Euler–Rayleigh sums for a finite-range well in three dimensions

(a) A particle in three dimensions has H = p² − λv, with ħ = 1, v = (1 − 2r)² for r < 1 and v = 0 beyond. Enclose the coupling λ₁ above which it has a negative level. Also bound the next such coupling λ₂ with the same symmetry.
(b) Enclose the coupling λ₁ above which it has a negative level with angular momentum ℓ = 2. The rest is as in (a).

Bounds are rounded outwards (lower ones down, upper ones up). Gaps and percentages come from the rounded numbers as printed.

(a) The lowest state f is radial. Here ∇²f = f″ + 2f′/r, with weight r². At zero energy f ∝ 1/r outside, so f′(1) = −f(1). The regular solution of −∇²f = λvf is Σ(−λ)ᵏfₖ, with f₀ = 1, and each rⁿ in vfₖ puts rⁿ⁺²/((n + 2)(n + 3)) into fₖ₊₁. With cₖ = fₖ(1) + fₖ′(1), Σ(−λ)ᵏcₖ is entire of order ½ and equals Π(1 − λ/λⱼ). Newton's identities give sₖ = Σλⱼ⁻ᵏ, and sₖ^(−1/k) < λ₁ < sₖ₋₁/sₖ.

Order 1:
  f₁ = r²/6 − r³/3 + r⁴/5
  c₁ = 1/2 − 4/3 + 1 = 1/6
  s₁ = c₁ = 1/6
so λ₁ ≥ 6.

Order 2:
  f₂ = r⁴/120 − r⁵/30 + 11r⁶/210 − 4r⁷/105 + r⁸/90
  c₂ = 1/24 − 1/5 + 11/30 − 32/105 + 1/10 = 1/280
  s₂ = c₁s₁ − 2c₂ = 1/36 − 1/140 = 13/630
so λ₁ ≥ 6.961 and λ₁ ≤ 8.077.

Order 3:
  f₃ = r⁶/5040 − r⁷/840 + 23r⁸/7560 − 4r⁹/945 + 47r¹⁰/13860 − 31r¹¹/20790 + r¹²/3510
  c₃ = 1/720 − 1/105 + 23/840 − 8/189 + 47/1260 − 62/3465 + 1/270 = 1/33264
  s₃ = c₁s₂ − c₂s₁ + 3c₃ = 13/3780 − 1/1680 + 1/11088 = 61/20790
so λ₁ ≥ 6.9851 and λ₁ ≤ 7.0328.

Order 4:
  f₄ = r⁸/362880 − r⁹/45360 + 13r¹⁰/166320 − r¹¹/6237 + 193r¹²/926640 − 19r¹³/108108 + 17r¹⁴/180180 − 4r¹⁵/135135 + r¹⁶/238680
  c₄ = 1/40320 − 1/4536 + 13/15120 − 4/2079 + 193/71280 − 19/7722 + 17/12012 − 64/135135 + 1/14040 = 1/7413120
  s₄ = c₁s₃ − c₂s₂ + c₃s₁ − 4c₄ = 61/124740 − 13/176400 + 1/199584 − 1/1853280 = 361/859950
so λ₁ ≥ 6.986207 and λ₁ ≤ 6.989424.

So 6.986207 ≤ λ₁ ≤ 6.989424, a gap of 0.046% of λ₁ itself. Numerically (uncertified) λ₁ ≈ 6.9862710. On the same scale the lower bounds 6.000000, 6.961000, 6.985100 and 6.986207 miss it by 14%, 0.36%, 0.017% and 0.00092%, and the upper bounds 8.077000, 7.032800 and 6.989424 by 16%, 0.67% and 0.045%.

Removing the first term from s₂, which works best, gives λ₂ ≥ (13/630 − 1/6.989424²)^(−1/2) ≥ 77.8, against about 90.5 (uncertified).

(b) Writing ψ = r²Yf(r), with Y a spherical harmonic, makes f a radial function in 7 dimensions, with ∇²f = f″ + 6f′/r and weight r⁶. At zero energy f ∝ 1/r⁵ outside, so f′(1) = −5f(1). The regular solution of −∇²f = λvf is Σ(−λ)ᵏfₖ, with f₀ = 1, and each rⁿ in vfₖ puts rⁿ⁺²/((n + 2)(n + 7)) into fₖ₊₁. With cₖ = fₖ(1) + fₖ′(1)/5, Σ(−λ)ᵏcₖ is entire of order ½ and equals Π(1 − λ/λⱼ).

Order 1:
  f₁ = r²/14 − r³/6 + r⁴/9
  c₁ = 1/10 − 4/15 + 1/5 = 1/30
  s₁ = c₁ = 1/30
so λ₁ ≥ 30.

Order 2:
  f₂ = r⁴/504 − 19r⁵/2100 + 67r⁶/4158 − 5r⁷/378 + r⁸/234
  c₂ = 1/280 − 19/1050 + 67/1890 − 2/63 + 1/90 = 11/37800
  s₂ = c₁s₁ − 2c₂ = 1/900 − 11/18900 = 1/1890
so λ₁ ≥ 43.47 and λ₁ ≤ 63.

Order 3:
  f₃ = r⁶/33264 − 107r⁷/529200 + 3131r⁸/5405400 − 1691r⁹/1871100 + 263r¹⁰/324324 − 43r¹¹/108108 + r¹²/11934
  c₃ = 1/15120 − 107/220500 + 3131/2079000 − 1691/668250 + 263/108108 − 172/135135 + 1/3510 = 4259/3405402000
  s₃ = c₁s₂ − c₂s₁ + 3c₃ = 1/56700 − 11/1134000 + 4259/1135134000 = 3317/283783500
so λ₁ ≥ 44.063 and λ₁ ≤ 45.267.

So 44.063 ≤ λ₁ ≤ 45.267, a gap of 2.7% of λ₁ itself. Numerically (uncertified) λ₁ ≈ 44.1114. On the same scale the lower bounds 30.000, 43.470 and 44.063 miss it by 32%, 1.5% and 0.11%, and the upper bounds 63.000 and 45.267 by 43% and 2.6%.

Removing the first term from s₂, which works best, gives λ₂ ≥ (1/1890 − 1/45.267²)^(−1/2) ≥ 156, against about 315.3 (uncertified).